Ising model on the square-kagome lattice: how to share the energy among clusters

The infinite square-kagome lattice has sites (−1,−1), (1,−1), (−1,1), (1,1) of type A and (3,0), (0,3) of type B, repeated with periods (6,0) and (0,6), with metric R² = x² + y². Each site has a spin σ = ±1, and H = Σ J σᵢσⱼ − Σ h σᵢ, counting each pair once, with couplings labelled by symmetry class.

class | R² | example | pairs per site
1 | 4 | (−1,1) to (1,1), A–A | 2/3
2 | 5 | (1,1) to (3,0), A–B | 4/3

Bound the ground-state energy per site, E₀, for (J₁, J₂, h) = (4, −2, 1) and (8, −9, 1).

With spatial averages M = ⟨σ⟩ and C = ⟨σᵢσⱼ⟩, the energy per site is E = (2/3)J₁C₁ + (4/3)J₂C₂ − (2/3)hM_A − (1/3)hM_B. If a cluster's energy ε averages to E over its symmetry images, then E₀ ≥ min ε. Equal shares divide each coefficient by the number of such terms in the cluster. Optimized shares, from a linear program, move weight between terms that are congruent under the lattice's symmetries. Consistent marginals also allow differences of congruent products that are not in H, which average to zero too. Every bound is checked exactly on all states. The clusters need not be nested, and a site's letter also stands for its value.

sites | cluster | terms in M_A, M_B, C₁, C₂ | states up to symmetry
5 | a (1,−1), b (5,−1), c (3,0), d (1,1), e (5,1) | 4, 1, 2, 4 | 14
6 | a (−1,−1), b (1,−1), c (−3,0), d (3,0), e (−1,1), f (1,1) | 4, 2, 4, 4 | 24
8 | a (0,−3), b (−1,−1), c (1,−1), d (−3,0), e (3,0), f (−1,1), g (1,1), k (0,3) | 4, 4, 4, 8 | 51
9 | a (−1,−1), b (1,−1), c (5,−1), d (7,−1), e (3,0), f (−1,1), g (1,1), k (5,1), l (7,1) | 8, 1, 8, 4 | 152
11 | a (−1,−1), b (1,−1), c (5,−1), d (7,−1), e (−3,0), f (3,0), g (9,0), k (−1,1), l (1,1), m (5,1), o (7,1) | 8, 3, 8, 8 | 576

The 5-site cluster can be checked by hand. The table below lists its states up to symmetry, with their sums of the terms in M_A, M_B, C₁, C₂, and their energies.
For (4, −2, 1), equal shares for (M_A, M_B, C₁, C₂) are (−1/6, −1/3, 4/3, −2/3), which gives ε₁ ≥ −3.
For (8, −9, 1), equal shares are (−1/6, −1/3, 8/3, −3), which gives ε₂ ≥ −23/3.

abcde | sums of its terms | 6ε₁ | 6ε₂
+++++ | 4, 1, 2, 4 | −6 | −46
++++− | 2, 1, 0, 2 | −12 | −40
+++−− | 0, 1, −2, 0 | −18 | −34
++−++ | 4, −1, 2, −4 | 30 | 102
++−+− | 2, −1, 0, −2 | 8 | 36
++−−− | 0, −1, −2, 0 | −14 | −30
+−++− | 0, 1, 2, 0 | 14 | 30
+−+−+ | 0, 1, −2, 0 | −18 | −34
+−+−− | −2, 1, 0, −2 | 8 | 36
+−−+− | 0, −1, 2, 0 | 18 | 34
+−−−+ | 0, −1, −2, 0 | −14 | −30
+−−−− | −2, −1, 0, 2 | −4 | −32
−−+−− | −4, 1, 2, −4 | 34 | 106
−−−−− | −4, −1, 2, 4 | 6 | −34

For (4, −2, 1), take σ = −1 only where x − y ≡ 1, 2 mod 3 (6-site cell). Its moments (M_A, M_B, C₁, C₂) are (0, 1, −1, 0), so E₀ ≤ −3. The table gives a lowest state of each cluster under equal shares, and its lower bounds. Gaps, in brackets, are relative to the ordering energy (a uniformly random configuration’s energy minus this one’s), 3. Consistent marginals gain nothing over optimized shares on these clusters. An entry “same” repeats the bound to its left.

sites | lowest state | equal | optimized
5 | +++−− | −3 | same
6 | +−++−+ | −3 | same
8 | ++−++−++ | −3 | same
9 | +++++−++− | −10/3 (11%) | −3
11 | +−+−+++−+−+ | −3 | same

So E₀ = −3. On 9 sites equal shares pick +++++−++−, which, averaged over the cluster's symmetries, gives ⟨bg⟩ = 1 but ⟨ab⟩ = 0, although these are congruent.

For (8, −9, 1), take σ = +1 everywhere. Its moments are (1, 1, 1, 1), so E₀ ≤ −23/3. Gaps, in brackets, are relative to the ordering energy, 23/3. Consistent marginals gain nothing over optimized shares on these clusters.

sites | lowest state | equal | optimized
5 | +++++ | −23/3 | same
6 | +−+−+− | −12 (57%) | −23/3
8 | ++++++++ | −23/3 | same
9 | +++++−++− | −38/3 (65%) | −23/3
11 | +−−++−++−−+ | −109/9 (58%) | −23/3

So E₀ = −23/3. On 6 sites equal shares pick +−+−+−, which gives ⟨ae⟩ = 1 but ⟨ab⟩ = −1.

The linear programs for the two largest clusters took 0.04 s on 9 sites and 0.1 s on 11 sites.